First hole band in a continuum model of twisted bilayer MoTe₂ at 1.5°

Take a moiré period of 13.4 nm and a mass of 0.6 mₑ, rounded so that a wave p = (h, j), in reciprocal vectors 60° apart, costs 19|p|² = 19(h² + hj + j²) meV. Summing over g = (1, 0), (−1, 1), (0, −1), and with illustrative couplings, one valley's holes see −30 Σ cos(g·r + 50°) in layer 1 and −30 Σ cos(g·r − 50°) in layer 2. Tunnelling out of layer 2 multiplies by −6 Σ exp(iq·r), over q = (−1/3, −1/3), (2/3, −1/3), (−1/3, 2/3). Bloch vector k has p = k + G + K in layer 1 and k + G − K in layer 2, with K = (1/3, 1/3). G is any reciprocal vector. With bands E₁(k) ≤ E₂(k) ≤ …, bound the first one's width W and the gap Δ = min E₂ − max E₁, and test whether the band is topological.

Bounds not marked as approximate are rounded outwards (lower ones down, upper ones up), scaled squared distances up and margins down. Percentages and bounds on W and Δ come from the printed numbers.

The potential is at least −57.9 and the tunnelling at most 18 in norm, so H ≥ 19|p|² − 75.9. Using that on the waves beyond a cutoff, in the Schur complement, gives a lower matrix to set against Ritz's. At Γ and ±K, combine each wave with its turns by 120°, which takes (1, 0) to (−1, 1), and by 240°, weighted by 1, ωᵐ and ω²ᵐ, with ω = exp(2πi/3). H conserves this rotation index m, and the waves with |p|² ≤ 1/3 give these small matrices:

k | m | layer: diagonal entry | size of coupling | lowest level ≤ | with more waves
Γ | 0 | 1: 19/3 − 30 cos 50° ≈ −12.95029; 2: 19/3 − 30 cos 50° ≈ −12.95029 | 12 | −24.9502 | [−43.6644, −43.6643]
Γ | 1 | 1: 19/3 − 30 cos 170° ≈ 35.8776; 2: 19/3 − 30 cos 170° ≈ 35.8776 | 6 | 29.8776 | [−15.7449, −15.7448]
Γ | 2 | 1: 19/3 − 30 cos 290° ≈ −3.92727; 2: 19/3 − 30 cos 290° ≈ −3.92727 | 6 | −9.9272 | [−18.6471, −18.6470]
K | 0 | 1: 19/3 − 30 cos 50° ≈ −12.9503; 2: 0 | 6√3 | −18.7196 | [−43.7267, −43.7266]
K | 1 | 1: 19/3 − 30 cos 290° ≈ −3.92727 | – | −3.9272 | [−17.1413, −17.1412]
K | 2 | 1: 19/3 − 30 cos 170° ≈ 35.8776 | – | 35.8776 | [−15.5554, −15.5553]

Inversion with the layers swapped gives −K the levels of K, with the same m. In the whole zone |k| ≤ 1/√3, and one lower matrix serves for all levels below −16 if the omitted waves lie higher:

waves | omitted waves at least | upper − lower for E₁ and E₂ at the corners
24 | 19(√(13/3) − 1/√3)² − 75.9 ≈ −33 | no bound
42 | 19(√(19/3) − 1/√3)² − 75.9 ≈ −4 | up to about 23
72 | 19(√(31/3) − 1/√3)² − 75.9 ≈ 56 | up to about 0.097
108 | 19(√(49/3) − 1/√3)² − 75.9 ≈ 152 | up to about 0.0023
180 | 19(√(76/3) − 1/√3)² − 75.9 ≈ 301 | up to about 4.3×10⁻⁶

The symmetry k → −k, the rotations and a mirror with complex conjugation leave 1/12 of the zone, a triangle with corners Γ = (0, 0), M = (1/2, 0) and K = (1/3, 1/3). Cut it into cells, and let μ ≤ E₁ be the lower matrix's least eigenvalue. For any point c, μ − 19|k − c|² is concave in k, so its least value at the corners bounds the whole cell. With rounded entries, four triangles give E₁ ≥ −44.1412:

corners | μ there | c | 19 × squared distance to c | least difference
Γ, (1/4, 0), (1/6, 1/6) | −43.6644, −43.6923, −43.6992 | (0.09, 0.08) | 0.4123, 0.3648, 0.3807 | −44.0799
(1/6, 1/6), (1/3, 1/12), K | −43.6992, −43.7130, −43.7267 | (0.25, 0.25) | 0.3959, 0.3959, 0.3959 | −44.1226
(1/4, 0), M, (1/6, 1/6) | −43.6923, −43.7198, −43.6992 | (0.34, 0.08) | 0.4123, 0.3648, 0.4282 | −44.1274
(1/3, 1/12), M, K | −43.7130, −43.7198, −43.7267 | (0.42, 0.17) | 0.4282, 0.4123, 0.3807 | −44.1412

From above, freeze each cell's lowest state at its centre. Its energy is convex in k, so the corners prove E₁ ≤ −43.1582:

corners | frozen state's energy there
Γ, (1/4, 0), (1/12, 1/12) | −43.3489, −43.3798, −43.6300
(1/12, 1/12), (1/4, 0), (1/6, 1/6) | −43.5416, −43.5578, −43.5660
(1/6, 1/6), M, K | −43.1795, −43.1920, −43.2044
(1/4, 0), M, (1/6, 1/6) | −43.5171, −43.1582, −43.3889

E₂ is bounded from below like E₁, after adding to the lower matrix a large multiple of the projector on the centre's lowest state, which has rank one. Conversely, E₁ ≤ −43.72665 at K, E₁ ≥ −43.66439 at Γ and E₂ ≤ −18.64705 at Γ, so Δ ≤ 25.01734 and W ≥ 0.06226. The slack is the distance to that, as a share of it. Now bisect the worst cell repeatedly, each half keeping its parent's bound if that is better. Here the corner values and distances aren't rounded.

triangles, at most | min E₁ ≥ | max E₁ ≤ | min E₂ ≥ | W ≤ | slack | time
4 | −44.1191 | −43.1582 | −18.7969 | 0.9609 | 1443% | 0.7 s
16 | −43.8223 | −43.5543 | −18.6471 | 0.2680 | 330% | 3.1 s
64 | −43.7462 | −43.6495 | −18.6471 | 0.0967 | 55% | 8.0 s
256 | −43.72763 | −43.66438 | −18.64709 | 0.06325 | 1.6% | 28 s
1024 | −43.72666 | −43.66438 | −18.64709 | 0.06228 | 0.032% | 88 s

So 0.06226 ≤ W ≤ 0.06228 and 25.01729 ≤ Δ ≤ 25.01734 meV. The band is isolated, with Δ/W ≥ 401, and has m = 0, 0 and 0 at Γ, K and −K. Up to sign, their sum is the Chern number modulo 3, so that is a multiple of 3, perhaps zero.

As the bias (half of which is added to layer 1, and half taken from the last layer) varies from its 0 meV, these are the lowest state's m and the least margin by which it lies below the next:

bias | Γ | K | −K
0 | 0, by 25 | 0, by 26 | 0, by 26
5 | 0, by 24 | 0, by 27 | 0, by 25
15 | 0, by 23 | 0, by 27 | 0, by 23
40 | 0, by 19 | 0, by 24 | 0, by 19
80 | 0, by 17 | 0, by 22 | 0, by 17